A Delsarte–Yudin test of a cyclic code of length 10 and dimension 8 over GF(2) as a ground state of −r on S⁹

N = 256 classical particles lie on the unit sphere in ℝ¹⁰, and r is the chord between two. The energy E sums −r over all 32640 pairs, and E₀ is its minimum. The candidate is the sequences of length 10 over GF(2) that obey the linear recurrence with characteristic polynomial z⁸ + z⁶ + z⁴ + z² + 1, with each symbol replaced by ±1 and the whole vector normalized.

Bounds are rounded outwards (lower ones down, upper ones up). Unlike other decimals, differences from a bound (also as percentages) use its printed value.

Words that differ in w places have the inner product 1 − (1/5)w. The code is linear, and listing it gives each word's partners as 20 at w = 2, 110 at w = 4, 100 at w = 6, 25 at w = 8.

With t = x·y = 1 − r²/2, a pair has f(t) = −(2 − 2t)^(1/2). The zonal polynomials of S⁹ are P₁ = t, P₂ = (10t² − 1)/9, P₃ = (4t³ − t)/3, P₄ = (56t⁴ − 24t² + 1)/33, P₅ = (224t⁵ − 140t³ + 15t)/99, P₆ = (1344t⁶ − 1120t⁴ + 210t² − 5)/429, … Decimals are calculated from unrounded values, and then rounded.
t | partners n | f | P₂ | P₃ | P₄ | P₅
−3/5 | 25 | −1.7888544 | 13/45 | −11/125 | −239/20625 | 1327/34375
−1/5 | 100 | −1.5491933 | −1/15 | 7/125 | 27/6875 | −2033/103125
1/5 | 110 | −1.2649111 | −1/15 | −7/125 | 27/6875 | 2033/103125
3/5 | 20 | −0.89442719 | 13/45 | 11/125 | −239/20625 | −1327/34375
So E/N = ½ Σ n f = −178.33473. The candidate's structure factors S_k = 1 + Σ n P_k are S₁ = 0, S₂ = 0, S₃ = 0, S₄ = 1792/1375, S₅ = 28672/20625, S₆ = 262144/446875, so it's a 3-design. Any configuration's S_k are sums of squares, and for h = Σ c_k P_k,
2E/N = 256c₀ − h(1) + Σ n (f − h) + Σ_(k≥1) c_k S_k.
A bound needs h ≤ f and c₁, c₂, … ≥ 0.

Interpolating f at its own −3/5, −3/5, −1/5, −1/5, 1/5, 1/5, 3/5, 3/5 gives Newton coefficients −1.7888544, 0.55901699, 0.10033904, 0.038806257, 0.025179077, 0.019535375, 0.027175695, 0.04329187, and h = −1.39481 + 0.73393156 P₁ + 0.18786709 P₂ + 0.093907056 P₃ + 0.054804214 P₄ + 0.034718173 P₅ + 0.016965551 P₆ + 0.0096730272 P₇. It proves E₀/N ≥ −178.4043, and misses the candidate by (c₄S₄ + c₅S₅ + c₆S₆ + c₇S₇)/2 ≈ 0.070.

In an ideal 5-design, the 255 partners would have Σt = −1, Σt² = 123/5, Σt³ = −1, Σt⁴ = 27/5, Σt⁵ = −1. Gauss quadrature puts them at the roots of 764t³ + 180t² − 161t − 15, that is at −0.5526, −0.0878, 0.4048, with weights 35.63, 142.34, 77.03. Let h touch f nearby. The divided differences of f at −1/2, −1/2, 0, 0, 1/3, 1/3 are
order 0: −1.7320508, −1.7320508, −1.4142136, −1.4142136, −1.1547005, −1.1547005
order 1: 0.57735027, 0.63567449, 0.70710678, 0.77853907, 0.8660254
order 2: 0.11664844, 0.14286458, 0.21429687, 0.262459
order 3: 0.052432278, 0.085718749, 0.14448637
order 4: 0.039943765, 0.070521144
order 5: 0.036692855
Newton's products expand as
t + 1/2 = 1/2 + P₁
(t + 1/2)² = 7/20 + P₁ + (9/10) P₂
(t + 1/2)²t = 1/10 + (1/2) P₁ + (9/10) P₂ + (3/4) P₃
(t + 1/2)²t² = 1/20 + (1/4) P₁ + (171/280) P₂ + (3/4) P₃ + (33/56) P₄
(t + 1/2)²t²(t − 1/3) = 1/120 + (23/336) P₁ + (51/280) P₂ + (13/32) P₃ + (11/28) P₄ + (99/224) P₅
So h = −1.3950025 + 0.73271251 P₁ + 0.18325022 P₂ + 0.084188505 P₃ + 0.03795334 P₄ + 0.016216932 P₅. The slack f − h = (t + 1/2)²t²(t − 1/3)² f⁽⁶⁾(ξ)/720 is nonnegative, like every derivative of f. Hence E₀/N ≥ (256c₀ − h(1))/2 ≈ (256 × (−1.3950025) − (−0.340681))/2, and
−178.3900 ≤ E₀/N ≤ −178.3347.

These bounds differ by 0.0553, which is 11% of the 0.501 saved over random positions. Of the slack, 1.3% comes from t = −3/5, 2.2% from t = −1/5, 1.1% from t = 1/5, 30.2% from t = 3/5, 44.8% from S₄ and 20.4% from S₅. The candidate is not a ground state: numerical descent reaches a verified E/N ≤ −178.3834, which is below the candidate's E/N by 0.0487, or 88% of the gap. So −178.3900 ≤ E₀/N ≤ −178.3834.

Lower degrees give −180.7 (degree 1, contacts at −0.004), −179.11 (degree 2, contacts at −1, 0.093), −178.47 (degree 3, contacts at −0.329, 0.293) and −178.413 (degree 4, contacts at −1, −0.242, 0.345).